Building the Kantorovich potential of three electrons on 11 sites of a body-centred cubic lattice

A finite lattice model has three electrons, at most one per site. With coordinates in units of 1/√3, the sites are A (0,0,0), B (2,4,0), C (1,1,1), D (3,1,1), E (1,3,1), F (0,0,2), G (0,2,2), H (2,2,2), J (1,1,3), K (3,3,3), L (0,0,4). The softened Coulomb pair energy 120/√(r² + 1) is rounded to w = 85, 79, 63, 56, 54, 48, 44, 43, 40, 38, 33 at squared distances r² = 1, 4/3, 8/3, 11/3, 4, 16/3, 19/3, 20/3, 8, 9, 12. The mean occupations are ρ = A 0.2, B 0.4, C 0.2, D 0.4, E 0.2, F 0.2, G 0.2, H 0.4, J 0.2, K 0.4, L 0.2. A plan is a mixture of configurations (lists of occupied sites) with these means, and V is the least mean repulsion of any plan. No quantum state with these occupations has less.

The pair energies are
   B  C  D  E  F  G  H  J  K  L
A 43 85 56 56 79 63 54 56 38 48
B    56 56 85 40 54 63 44 56 33
C       79 79 85 85 85 79 54 56
D          63 56 56 85 63 63 44
E             56 85 85 63 63 44
F                79 63 85 44 79
G                   79 85 56 63
H                      85 85 54
J                         63 85
K                            44

Given any potential u on the sites, call a configuration's repulsion minus its sum of u its net energy. If c is the lowest of the 165 net energies, averaging gives V ≥ c + Σ u_i ρ_i. Start from the Hartree potential Σ_{j≠i} w_ij ρ_j, rounded: u = A 154, B 141, C 203, D 165, E 195, F 174, G 190, H 194, J 193, K 154, L 145. The lowest is CEJ, with c = 221 − 203 − 195 − 193 = −370, so V ≥ −370 + 512.4 = 142.4.

If every lowest configuration has at most k electrons in a set S, but ρ(S) > k, raising u on S by δ gains δ(ρ(S) − k), until a fuller configuration ties. Each step scans many sets for an S with a large gain. It lists the configurations that are lowest, then one that ties with them soonest and its present net energy.
1. S = BGHK has ρ = 1.4 but gets none from CEJ. CGK has 2 there, at 195 − 203 − 190 − 154 = −352, so δ = 18/2 = 9. Now u = (154, 150, 203, 165, 195, 174, 199, 203, 193, 163, 145), c = −370, V ≥ 155.
2. S = ABDHKL has ρ = 2 but gets at most 1 from CEJ, CGK. BFH has 2 there, at 166 − 150 − 174 − 203 = −361, so δ = 9. Now u = (163, 159, 203, 174, 195, 174, 199, 212, 193, 172, 154), c = −379, V ≥ 164.
3. S = D has ρ = 0.4 but gets none from BFH, CGK. DEJ has 1 there, at 189 − 174 − 195 − 193 = −373, so δ = 6. Now u = (163, 159, 203, 180, 195, 174, 199, 212, 193, 172, 154), c = −379, V ≥ 166.4.
4. S = ABCDHJKL has ρ = 2.4 but gets 2 from BFH, CGK, DEJ. BCJ has 3 there, at 179 − 159 − 203 − 193 = −376, so δ = 3. Now u = (166, 162, 206, 183, 195, 174, 199, 215, 196, 175, 157), c = −385, V ≥ 167.6.
5. S = ABDK has ρ = 1.4 but gets 1 from BCJ, BFH, CGK, DEJ. ABH has 2 there, at 160 − 166 − 162 − 215 = −383, so δ = 2. Now u = (168, 164, 206, 185, 195, 174, 199, 215, 196, 177, 157), c = −387, V ≥ 168.4.
6. S = BDKL has ρ = 1.4 but gets 1 from ABH, AGK, BCJ, BFH, CGK, DEJ. BHL has 2 there, at 150 − 164 − 215 − 157 = −386, so δ = 1. Now u = (168, 165, 206, 186, 195, 174, 199, 215, 196, 178, 158), c = −388, V ≥ 168.8.

The lowest configurations can now be mixed into ρ, and such a plan attains the bound:
probability | configuration | repulsion | sum of u
0.2 | ABH | 43 + 54 + 63 = 160 | 548
0.2 | BFH | 40 + 63 + 63 = 166 | 554
0.2 | CKL | 54 + 56 + 44 = 154 | 542
0.2 | DEJ | 63 + 63 + 63 = 189 | 577
0.2 | DGK | 56 + 63 + 56 = 175 | 563
Hence V = 0.2·160 + 0.2·166 + 0.2·154 + 0.2·189 + 0.2·175 = 168.8, which is 87.4 below the mean field, Σ_{i<j} w_ij ρ_i ρ_j = 256.2. Relative to that 87.4, the gap was 30% initially, 16% after step 1, 2.7% after step 3 and 0.46% after step 5.

An error in the potential leaves the bound valid, at this price:
change | a lowest configuration | change in c | change in Σ u_i ρ_i | loss
u_B + 5 | ABH | −5 | 2 | 3
u_B − 5 | AGK | 0 | −2 | 2
u_H + 5 | ABH | −5 | 2 | 3
u_H − 5 | AGK | 0 | −2 | 2
u_A + 5 | ABH | −5 | 1 | 4
u_A − 5 | BCJ | 0 | −1 | 1
u_E + 5 | DEJ | −5 | 1 | 4
u_E − 5 | ABH | 0 | −1 | 1